Moment bounds for a linear bridge between two t₂g⁴ ions

The cluster has eight orbitals and 12 electrons, with model parameters in eV:
- ion A: orbitals xz, yz and xy at ε = −21, with xy raised by 0.5; U = 8, J = 1
- ligand L: orbitals x and y at ε = 0; no interaction
- ion B: orbitals xz, yz and xy at ε = −21, with xz raised by 0.5; U = 8, J = 1
Each atom has Σ εᵢnᵢ + U Σ nᵢ↑nᵢ↓, plus Kanamori's (U − 5J/2)nᵢnⱼ − 2J Sᵢ·Sⱼ + J(c†ᵢ↑c†ᵢ↓cⱼ↓cⱼ↑ + h.c.) for each pair of its orbitals. The hopping −t Σσ (c†ᵢσ cⱼσ + h.c.) has t = 0.6 for A(xz)–L(x), A(yz)–L(y), B(xz)–L(x) and B(yz)–L(y).

E(S) is this finite model's lowest energy with total spin S, measured from −97 eV, the rounded minimum without hopping. Do high-degree operators on single atoms or bilinears between atoms give the better lower bound?

Bounds are rounded outwards (lower ones down, upper ones up). Gaps and percentages come from the printed numbers, and those marked ≤ are rounded up.

Writing n(s) for n electrons with spin s, the interacting atoms have these lowest energies at and near their fillings:
- A and B: 3(1/2) at −44.618; 3(3/2) at −47.5; 4(0) at −46.732; 4(1) at −48.5; 5(1/2) at −44.5

Without hopping, a lowest state has 4(1) on A, 4(0) on L and 4(1) on B, at −48.5 − 48.5. With it, numerical eigenvectors give E(0) ≤ −0.2587, E(1) ≤ −0.2564 and E(2) ≤ −0.2521. For certified lower bounds we minimize ⟨H⟩ over symmetric moments that make ⟨X†Y⟩ positive semidefinite for X and Y in one list for the whole cluster, in a state annihilated by Σnᵢ − 12, by the total Sᶻ − S and S⁺, and by operators that lead to an impossible sector. The list always has 1, c, c† and the bilinears within each atom.

One route adds the bilinears between atoms, which gives the D, Q and G conditions. The other makes each interacting atom's density matrix positive, and adds the spin-½ parts of its cubic operators c†cc and quintic ones c†c†ccc, with adjoints, in which just one orbital, a hopping one, appears an odd number of times. For example, with A's orbitals numbered in order, the commutator of c₁↑ with that atom's energy is −21c₁↑ + 8n₁↓c₁↑ + 5n₂↑c₁↑ + 6n₂↓c₁↑ − S⁻₂c₁↓ + c†₁↓c₂↓c₂↑ + 5n₃↑c₁↑ + 6n₃↓c₁↑ − S⁻₃c₁↓ + c†₁↓c₃↓c₃↑. Spin dressing adds Sᶻc↑ + S⁻c↓, with an ion's spin and another atom's hopping electron.

constraints | moments for each S | seconds | E(0) ≥ | E(1) ≥ | E(2) ≥ | gap/|E(0)|
atomic density matrices | 182, 378, 378 | 1.6 | −0.506 | −0.475 | −0.3089 | 96%
those + cubic | 336, 686, 686 | 4.0 | −0.2829 | −0.2780 | −0.2591 | 9.4%
those + cubic + quintic | 1742, 3498, 3498 | 214 | −0.2757 | −0.2731 | −0.2564 | 6.6%
DQG | 280, 678, 678 | 2.1 | −0.2614 | −0.2574 | −0.2526 | 1.0%
DQG + atomic density matrices | 338, 798, 798 | 6.0 | −0.2614 | −0.2574 | −0.2526 | 1.0%
both routes | 1842, >3600, >3600 | 4.3 | −0.2610 | not solved | not solved | 0.89%
both + spin dressing | 2160, >3600, >3600 | 7.8 | −0.2600 | not solved | not solved | 0.50%

For the singlet, which hopping takes down to −0.259 eV, the atomic route leaves 6.3 times the gap that DQG does. The trial states put the triplet 2.3 meV above the singlet, and the table proves at least 1.3 meV. These are some uncertified optimal moments for S = 0, each rounded on its own, where a hop is Σσ (c†c + h.c.).

mean of | first row | with cubic | DQG | last row | trial state, symmetrized
electrons in A(xz) | 1.469 | 1.446 | 1.602 | 1.596 | 2.000
electrons in A(yz) | 1.531 | 1.582 | 1.421 | 1.427 | 1.022
electrons in A(xy) | 1.000 | 1.000 | 1.000 | 1.000 | 1.000
electrons in L(x) | 1.938 | 1.963 | 1.973 | 1.973 | 1.983
electrons in L(y) | 1.945 | 1.964 | 1.964 | 1.965 | 1.956
electrons in B(xz) | 1.000 | 1.009 | 1.018 | 1.017 | 1.017
electrons in B(yz) | 1.118 | 1.039 | 1.023 | 1.022 | 1.022
electrons in B(xy) | 2.000 | 1.998 | 1.999 | 2.000 | 2.000
spin squared on A | 2.000 | 1.965 | 1.970 | 1.971 | 1.972
spin squared on B | 1.853 | 1.938 | 1.949 | 1.950 | 1.951
hop A(xz)–L(x) | 0.364 | 0.194 | 0.127 | 0.127 | 0.002
hop A(yz)–L(y) | 0.322 | 0.160 | 0.184 | 0.180 | 0.302
hop L(x)–B(xz) | 0.500 | 0.313 | 0.265 | 0.263 | 0.256
hop L(y)–B(yz) | 0.441 | 0.323 | 0.299 | 0.296 | 0.298
spin product of A and B | −1.883 | −1.939 | −1.937 | −1.938 | −1.939

Scaling every hopping changes the comparison as follows.

S | factor | E(S) ≤ | with cubic | gap | DQG | gap
0 | 0.25 | −0.016245 | −0.01673 | 3.0% | −0.016257 | ≤0.08%
0 | 0.5 | −0.06492 | −0.0678 | 4.4% | −0.06509 | 0.26%
0 | 2 | −1.0200 | −1.260 | 24% | −1.0590 | 3.8%
0 | 4 | −4.7810 | −5.424 | 13% | −4.929 | 3.1%
1 | 0.25 | −0.016234 | −0.01658 | 2.1% | −0.016239 | ≤0.04%
1 | 0.5 | −0.064762 | −0.0670 | 3.5% | −0.064805 | 0.066%
1 | 2 | −0.9958 | −1.224 | 23% | −1.0180 | 2.2%
1 | 4 | −4.1095 | −4.932 | 20% | −4.1683 | 1.4%
2 | 0.25 | −0.016216 | −0.016248 | 0.20% | −0.016219 | ≤0.02%
2 | 0.5 | −0.064479 | −0.06497 | 0.76% | −0.064507 | 0.043%
2 | 2 | −0.9380 | −1.0000 | 6.6% | −0.9417 | 0.39%
2 | 4 | −3.2191 | −3.461 | 7.5% | −3.2342 | 0.47%